Slicing a valley into transverse oscillators

(a) A particle in two dimensions has H = −∇² + V with V = 2x⁴ − 2x² + (y − x²/2)² (ħ²/2m = 1). E₀ is its lowest energy. Bound E₀ from below by solving for y at fixed x, and from above by a trial state.
(b) As in (a), with V = 2x⁴ − 2x² + 36(y − x²/2)².

Bounds are rounded outwards (lower ones down, upper ones up). Gaps and percentages come from the rounded numbers as printed.

(a) At fixed x the y oscillator has energy at least 1. So E₀ is at least the lowest level of a particle on the line, for which now V = 2x⁴ − 2x² + 1. Its ground state is even, so work on x > 0. For real W(x), integrating ‖ψ′ + Wψ‖² by parts gives H = A†A + U, with A = d/dx + W and U = V + W′ − W² (W(0) = 0 leaves no boundary term). As A†A ≥ 0, E₀ ≥ inf U, and a number lies under U if the difference can be written with no negative term.

With W = ax², U = (2 − a²)x⁴ − 2x² + 2ax + 1, and inf U is largest near a = 1.36. For W = x²,
  W′ = 2x and W² = x⁴
  U = x⁴ − 2x² + 2x + 1
  U − 1 = x⁴ − 2x² + 2x = x(x − 1)²(x + 2) + x² ≥ 0
so E₀ ≥ 1.

With W = bx² + ax, U = (2 − b²)x⁴ − 2abx³ − (a² + 2)x² + 2bx + a + 1, and inf U is largest near a = 0.461 and b = 0.781. For W = 13x²/16 + 7x/16,
  W′ = 13x/8 + 7/16 and W² = 169x⁴/256 + 91x³/128 + 49x²/256
  U = 343x⁴/256 − 91x³/128 − 561x²/256 + 13x/8 + 23/16
  U − 23/16 = 343x⁴/256 − 91x³/128 − 561x²/256 + 13x/8 = x(x − 1)²(343x/256 + 31/32) + x(x − 51/64)² + 87x/4096 ≥ 0
so E₀ ≥ 23/16 > 1.43.

Upper bound, in the plane. Under ψ², let x and y − κx²/2 be independent Gaussians with variances α and β, and means 0. The Gaussian has ⟨H⟩ = 1/(4α) + 1/(4β) + ακ²/(4β) + 6α² − 2α + β + 3α²(1 − κ)²/4, and α = 1/3, β = 1/2 and κ = 1/3 give E₀ ≤ 3/4 + 1/2 + 1/54 + 1/2 + 1/27 = 65/36 < 1.81.

So 1.43 ≤ E₀ ≤ 1.81, a gap of 17% of the zero-point energy (2.22). Numerically (uncertified) E₀ ≈ 1.718. On the same scale the lower bounds 1.00 and 1.43 miss it by 32% and 13%, and the upper by 4.1%. The problem on the line has its level near 1.676, so slicing causes 15% of the best lower bound's miss.

(b) At fixed x the y oscillator has energy at least 6. So E₀ is at least the lowest level of a particle on the line, for which now V = 2x⁴ − 2x² + 6.

With W = ax², U = (2 − a²)x⁴ − 2x² + 2ax + 6, and inf U is largest near a = 1.36. For W = x²,
  W′ = 2x and W² = x⁴
  U = x⁴ − 2x² + 2x + 6
  U − 6 = x⁴ − 2x² + 2x = x(x − 1)²(x + 2) + x² ≥ 0
so E₀ ≥ 6.

With W = bx² + ax, U = (2 − b²)x⁴ − 2abx³ − (a² + 2)x² + 2bx + a + 6, and inf U is largest near a = 0.461 and b = 0.781. For W = 3x²/4 + x/2,
  W′ = 3x/2 + 1/2 and W² = 9x⁴/16 + 3x³/4 + x²/4
  U = 23x⁴/16 − 3x³/4 − 9x²/4 + 3x/2 + 13/2
  U − 101/16 = 23x⁴/16 − 3x³/4 − 9x²/4 + 3x/2 + 3/16 = (x − 1)²(23x²/16 + 17x/8 + 1/16) + (1/2)(x − 1/2)² ≥ 0
so E₀ ≥ 101/16 > 6.31.

Upper bound, in the plane. The Gaussian has ⟨H⟩ = 1/(4α) + 1/(4β) + ακ²/(4β) + 6α² − 2α + 36β + 27α²(1 − κ)², and α = 1/4, β = 1/12 and κ = 2/3 give E₀ ≤ 1 + 3 + 1/3 − 1/8 + 3 + 3/16 = 355/48 < 7.40.

So 6.31 ≤ E₀ ≤ 7.40, a gap of 14% of the zero-point energy (7.75). Numerically (uncertified) E₀ ≈ 7.249. On the same scale the lower bounds 6.00 and 6.31 miss it by 16% and 12%, and the upper by 1.9%. The problem on the line has its level near 6.676, so slicing causes 61% of the best lower bound's miss.